Barta's bound for the XXZ model on a 9-site fragment of the body-centred cubic lattice

For 9 spins 1/2, H = Σ (SᵢˣSⱼˣ + SᵢʸSⱼʸ + 2 SᵢᶻSⱼᶻ) over 15 bonds: 1–2, 1–3, 1–4, 2–5, 2–6, 2–7, 3–5, 3–7, 4–6, 4–7, 5–8, 6–8, 6–9, 7–8, 7–9. Bound the lowest energy E with total Sᶻ = 1/2, and the step from E to the lowest energy with Sᶻ = 3/2.

Bounds are rounded outwards (lower ones down, upper ones up) unless marked “about”, and the stars' minima are rounded down. Errors and the step's range come from the printed bounds.

Rotating the sublattice {1,5,6,7} by π about z (Marshall) makes every exchange element −1/2, so E ≥ min Hψ/ψ for any ψ > 0 on the 126 configurations with 4 spins down. If a counts antiparallel bonds, ψ = 1 has Hψ/ψ = 7.5 − 1.5a. As a is at most 15 and averages 15×2×4×5/(9×8) = 25/3, −15 ≤ E ≤ −5.000.

Take ψ = tᵃ with t = 1.4. Exchanging an antiparallel bond's spins adds −½t^(the change in a) to the diagonal energy. The worst configuration at each a:
a | configurations | down spins of the worst | Hψ/ψ
15 | 1 | {1,5,6,7} | −7.5 − ½(5t⁻⁴ + 5t⁻⁵ + 4t⁻⁶ + t⁻⁷) ≥ −8.929
13 | 1 | {2,3,4,8} | −5.5 − ½(2t⁻³ + 8t⁻⁴ + 3t⁻⁵) ≥ −7.185
12 | 3 | {2,3,4,9} | −4.5 − ½(2t⁻² + 3t⁻³ + 5t⁻⁴ + 2t⁻⁵) ≥ −6.394
11 | 6 | {4,5,6,7} | −3.5 − ½(t⁴ + 4t⁻² + 4t⁻³ + 2t⁻⁴) ≥ −7.431
10 | 12 | {1,2,6,7} | −2.5 − ½(t⁵ + 1 + t⁻¹ + 4t⁻² + 2t⁻³ + t⁻⁴) ≥ −7.562
9 | 29 | {1,4,5,6} | −1.5 − ½(t⁶ + 2 + 2t⁻¹ + 3t⁻² + t⁻³) ≥ −7.927
8 | 34 | {1,2,5,6} | −0.5 − ½(t⁷ + 5 + 2t⁻¹) ≥ −8.985
7 | 28 | {3,4,7,9} | 0.5 − ½(t⁵ + t⁴ + 2t² + t + 2) ≥ −7.770
6 | 11 | {1,2,4,6} | 1.5 − ½(2t⁴ + 3t³ + t²) ≥ −7.438
5 | 1 | {1,2,3,5} | 2.5 − ½(4t⁴ + t³) ≥ −6.556
So E ≥ −8.985. Raising t worsens the row a = 8, and lowering it a = 15. Numerically, those values of a hold 1.4% and 82% of the true state's weight.

For comparison, a star of d bonds with Sᶻ = m has its lowest level at −Δ/4 − ½√((d+1)²/4 + (Δ² − 1)m²) if |m| ≤ (d − 1)/2, where Δ = 2 is the zz coupling. Its polarized states, at Δd/4, lie higher. H is the sum of the stars of 3, 4 and 5 bonds around {1,5,6,7}, with the minima −0.5 − ½√(2² + 3×1²), −0.5 − ½√(2.5² + 3×1.5²) and −0.5 − ½√(3² + 3×2²), so E ≥ −2×1.823 − 2.303 − 2.792 = −8.741.

The eigenvector certifies −8.30023 ≤ E ≤ −8.30022. Barta's and Rayleigh's bounds, each optimized, with parameters counted after symmetry and errors relative to that upper end:
  tᵃ (1 parameter): −8.938 (7.7%) and −7.791 (6.1%)
  a factor per bond and site (16 parameters): −8.376 (0.91%) and −8.261 (0.47%)
  + pairs at distance 2 (23 parameters): −8.339 (0.47%) and −8.276 (0.29%)
  + all pairs (23 parameters): −8.339 (0.47%) and −8.276 (0.29%)
Rayleigh's best t is about 1.728, and at its unrounded value Barta's bound is about −26.5.

With 3 spins down, such functions give [−5.794, −5.64]. So by them alone the step lies between −5.794 + 8.276 = 2.482 and −5.64 + 8.339 = 2.699. That sector's eigenvector certifies [−5.65643, −5.65642], and the two eigenvectors narrow the difference to [2.64379, 2.64381].